Building a superpotential for the Deutsch potential, one function at a time

In the continuum in three dimensions, H = −½∇² + V(r) in atomic units, with V(r) = −(1 − e^(−0.1r))/r. Bound the lowest level E with ℓ = 0 and with ℓ = 1 by factorizing H. Errors are relative to the binding energy.

Bounds are rounded outwards (lower ones down, upper ones up). Errors come from the printed numbers, unless stated otherwise.

For ℓ = 0 and any φ(r), let A = d/dr − 1/r + φ. On reduced radial functions H = ½A†A + L, where L = V + ½(φ′ + 2φ/r − φ²), so E ≥ inf L (Barta), as A†A ≥ 0. If the solution of Au = 0 has a finite norm and energy, it gives the upper bound ⟨L⟩. Maximizing inf L is a convex problem. Of 27 candidate terms, each step adds the one that does best and can be rounded and proved in interval arithmetic, with near ties going to the shorter formula. A few of the others, picked by rank, are compared with it, using unrounded and uncertified optima. The tables give each step's bounds, L at a few radii, and the time to round and prove the lower bound. Errors are measured from the middle of the node count's interval.

1. Alone, r e^(−0.05r) leaves an error of 3.0%. Using r/√(25 + r²) instead would make it 1.9 times as large, and using r/(100 + r²) instead would make it 2.3 times as large. With φ = 0.0285r e^(−0.05r), L = −1/r + 0.04275e^(−0.05r) − 0.0007125r e^(−0.05r) + e^(−0.1r)/r − 0.000406125r²e^(−0.1r) ≥ −0.0573, tightest at r ≈ 0 and 13.
2. Adding r/√(100 + r²) removes 78% of the error. That gain would be 97% as large with r e^(−0.5r), 92% with a constant and 89% with r e^(−0.0025r²). With φ = 0.05r e^(−0.05r) − 0.203r/√(100 + r²), L = −1/r + 0.075e^(−0.05r) − 0.00125r e^(−0.05r) + e^(−0.1r)/r − 0.00125r²e^(−0.1r) − 0.3045/√(100 + r²) + 0.01015r²e^(−0.05r)/√(100 + r²) − 0.0206045r²/(100 + r²) + 0.1015r²/(100 + r²)^(3/2) ≥ −0.05602, tightest at r ≈ 4.2 and 11.

A validated node count gives −0.055650 < E < −0.055649.
step | lower | error | upper | error | L(1) | L(4.7) | L(8.5) | L(13) | L(20) | time
1 | −0.0573 | 3.0% | u ∉ L² | – | −0.0555 | −0.0542 | −0.0559 | −0.0572 | −0.0547 | 20 ms
2 | −0.05602 | 0.67% | u ∉ L² | – | −0.05558 | −0.05598 | −0.05595 | −0.05588 | −0.05218 | 40 ms

At step 2 the dual optimum (uncertified), the lowest-energy distribution that these terms can't rule out, puts probabilities 0.2727 and 0.7273 at r ≈ 3.814 and 10.87. Its ⟨r⟩ ≈ 8.95 and ⟨V⟩ ≈ −0.0670 compare with the true 9.03 and −0.0673.

For ℓ = 1, L = V + ½(φ′ + 4φ/r − φ²).

1. Alone, r e^(−0.05r) leaves an error of 2.8%. Using r/√(100 + r²) instead would make it 1.7 times as large, and using a constant instead would make it 3.1 times as large. With φ = 0.0232r e^(−0.05r), L = −1/r + 0.058e^(−0.05r) − 0.00058r e^(−0.05r) + e^(−0.1r)/r − 0.00026912r²e^(−0.1r) ≥ −0.0421, tightest at r ≈ 0 and 14.
2. Adding r e^(−0.0025r²) removes 66% of the error. That gain would be 20% as large with r/√(2500 + r²). With φ = 0.037r e^(−0.05r) − 0.0101r e^(−0.0025r²), L = −1/r − 0.02525e^(−0.0025r²) + 0.00002525r²e^(−0.0025r²) − 0.000051005r²e^(−0.005r²) + 0.0925e^(−0.05r) − 0.000925r e^(−0.05r) + 0.0003737r²e^(−0.0025r(20 + r)) + e^(−0.1r)/r − 0.0006845r²e^(−0.1r) ≥ −0.04133, tightest at r ≈ 13 and 25.
3. Adding r/(100 + r²) removes 84% of the error. That gain would be 89% as large with r e^(−0.01r²). With φ = 0.0362r e^(−0.05r) − 0.00736r e^(−0.0025r²) − 0.46r/(100 + r²), φ′ = 0.00181(20 − r)e^(−0.05r) + 0.0000368(r² − 200)e^(−0.0025r²) + 0.46(10 + r)(r − 10)/(100 + r²)² and L ≥ −0.041004, tightest at r ≈ 9.8 and 19.

A validated node count gives −0.0409404 < E < −0.0409403.
step | lower | error | upper | error | L(4) | L(8.9) | L(14) | L(20) | L(30) | time
1 | −0.0421 | 2.8% | u ∉ L² | – | −0.0397 | −0.0411 | −0.0421 | −0.0407 | −0.0347 | 20 ms
2 | −0.04133 | 0.95% | u ∉ L² | – | −0.03698 | −0.04071 | −0.04130 | −0.04117 | −0.04076 | 50 ms
3 | −0.041004 | 0.16% | u ∉ L² | – | −0.040819 | −0.041001 | −0.040993 | −0.041002 | −0.03953 | 90 ms

At step 3 the dual optimum (uncertified), the lowest-energy distribution that these terms can't rule out, puts probabilities 0.51 and 0.49 at r ≈ 9.41 and 19.5. Its ⟨r⟩ ≈ 14.4 and ⟨V⟩ ≈ −0.0546 compare with the true 14.3 and −0.0548.